Band minimum with Rashba spin–orbit coupling, in a rectangular lattice with plane group p2mm

A spin-½ particle in the infinite plane has H = p² + 0.3 p₁σy − 0.3 p₂σx + V, where p₁ and p₂ are the components of −i∇ along ∇x and across it (on the side of ∇y), and

V = 0.2 C₁ + 0.2 C₂
C₁ = cos x
C₂ = cos x cos y

The coordinates are the phases bᵢ·r of the cell's reciprocal basis, so ∇² = ∂x² + 0.75∂y², with energies in units of ħ²b₁²/2m. Reciprocal vectors G = (h, j) have integer entries, and |G|² = h² + 0.75j². Bound its least energy E₁ over all Bloch vectors.

Bounds are rounded outwards (lower ones down, upper ones up), and squared distances are rounded up. Percentages come from the printed numbers.

Term by term, V ≥ v = −(0.2×1 + 0.2×1) = −0.4. First bound E₀, the least energy of p² + V, whose eigenfunction is positive and so fully symmetric.

function | t = p² | mean square
f₁ = 1 | 0 | 1
f₂ = cos y | 0.75 | 1/2
f₃ = cos x | 1 | 1/2
f₄ = cos x cos y | 1.75 | 1/4
f₅ = cos 2x | 4 | 1/2
f₆ = cos 2x cos y | 4.75 | 1/4

C₁f₁ = f₃
C₂f₁ = f₄
Vf₁ = 0.2 f₃ + 0.2 f₄
C₁f₃ = (1/2) f₁ + (1/2) f₅
C₂f₃ = (1/2) f₂ + (1/2) f₆
Vf₃ = 0.1 f₁ + 0.1 f₂ + 0.1 f₅ + 0.1 f₆

Orthogonal to f₁ and f₃, p² + V ≥ t + v ≥ 0.75 − 0.4 = 0.35. So E = −0.028 is a lower bound if the Schur complement of p² + V − E on f₁ and f₃ is nonnegative. Each other function lowers that by at most the product of its couplings over t + v − E, which leaves [[a, b], [b, c]], with
a = 0.028 − 0.01/1.378 ≥ 0.0207
c = 0.514 − 0.005/0.378 − 0.005/3.628 − 0.0025/4.378 ≥ 0.4988
b = 0.1
As a > 0 and ac ≥ b², E₀ ≥ −0.028. From above, f₁ + u f₃ has energy (0.2 u + 0.5 u²)/(1 + 0.5 u²), and u = −0.2 gives E₀ ≤ −0.019. More functions give −0.02590 ≤ E₀ ≤ −0.02589.

Without V the least energy is min [p² − 0.3 |p|] = −0.0225, so E₁ ≥ −0.4225. Multiplying the minimizing spinor plane wave by that eigenfunction gives E₁ ≤ E₀ − 0.0225 ≤ −0.0483. Completing squares, H = (p₁ + 0.15σy)² + (p₂ − 0.15σx)² − 0.045 + V. A gauge field, even a matrix one, can't bring the kinetic energy below that of the spinor's modulus, so this diamagnetic inequality gives E₁ ≥ E₀ − 0.045 ≥ −0.0709. Or give a share s of p² to the spin terms and the rest to V, and add the two parts' least energies. These rows include the best of s = 0.1, 0.2, …, 0.9:

s | spin part ≥ | lattice part ≥ | E₁ ≥
0.3 | −0.0750 | −0.0373 | −0.1123
0.5 | −0.0450 | −0.0525 | −0.0975
0.7 | −0.0322 | −0.0874 | −0.1196

V's symmetries, with the spin turned to match, and time reversal leave 1/4 of the zone, a quadrilateral with corners Γ = (0, 0), Y = (0, 1/2), X = (1/2, 0) and S = (1/2, 1/2). Keep 82 spinor waves, and use H ≥ p² − 0.3 |p| − 0.4 on the rest, with |p| ≥ |G| − max |k|, in a Schur complement at energy 0.5, to get a lower matrix. Cut the domain into cells, and let μ be the lower matrix's least eigenvalue at k, which is at most the lowest band there. For any point c, μ − |k − c|² is concave in k, so its least value at the corners bounds the whole cell. With rounded entries, eight triangles give E₁ ≥ −0.0558:

corners | μ there | c | squared distance to c | least difference
Γ, (0, 1/8), (1/8, 1/8) | −0.0283, −0.0487, −0.0494 | (0.07, 0.12) | 0.0157, 0.0050, 0.0031 | −0.0537
Γ, (1/4, 0), (1/4, 1/4) | −0.0283, −0.0396, −0.0197 | (0.15, 0.07) | 0.0262, 0.0137, 0.0343 | −0.0545
(0, 1/8), (0, 1/4), (1/8, 1/8) | −0.0487, −0.0459, −0.0494 | (0.07, 0.17) | 0.0065, 0.0097, 0.0046 | −0.0556
(0, 1/4), Y, (1/4, 1/4) | −0.0459, 0.0286, −0.0197 | (0.07, 0.25) | 0.0049, 0.0518, 0.0324 | −0.0521
(1/8, 1/8), (0, 1/4), (1/4, 1/4) | −0.0494, −0.0459, −0.0197 | (0.07, 0.18) | 0.0053, 0.0086, 0.0361 | −0.0558
(1/4, 0), X, (1/4, 1/4) | −0.0396, 0.0556, −0.0197 | (0.25, 0.07) | 0.0037, 0.0662, 0.0243 | −0.0440
(1/4, 1/4), Y, S | −0.0197, 0.0286, 0.1438 | (0.18, 0.32) | 0.0086, 0.0567, 0.1267 | −0.0283
(1/4, 1/4), X, S | −0.0197, 0.0556, 0.1438 | (0.29, 0.21) | 0.0028, 0.0772, 0.1072 | −0.0225

Ritz's value at about (0, 0.173), found by the bisection below, gives E₁ ≤ −0.050303. The slack is the distance to the best upper bound, as a share of E₀ − E₁ ≈ 0.0244. Now bisect the worst cell repeatedly, each half keeping its parent's bound if that is better. Here the corner values and distances aren't rounded.

method | E₁ ≥ | slack | time
diamagnetic | −0.0709 | 84% | –
sharing, s = 0.5 | −0.0975 | 193% | –
two triangles | −0.0692 | 77% | 11 ms
eight triangles | −0.0546 | 18% | 64 ms
30 triangles | −0.05087 | 2.3% | 0.3 s
120 triangles | −0.050304 | 0.0041% | 1.1 s

So −0.050304 ≤ E₁ ≤ −0.050303. At Γ the band is at least −0.0283, so the minimum isn't there. The spin terms gain between 1.08 and 1.09 times what they do without V. At other couplings:

spin–orbit terms times | E₀ − E₁ | without V | a near-best k
0.5 | [0.0061, 0.0062] | 0.0056 | (0, 0.09)
1 | [0.0244, 0.0245] | 0.0225 | (0, 0.17)
1.5 | [0.0549, 0.0550] | 0.0506 | (0.0005, 0.26)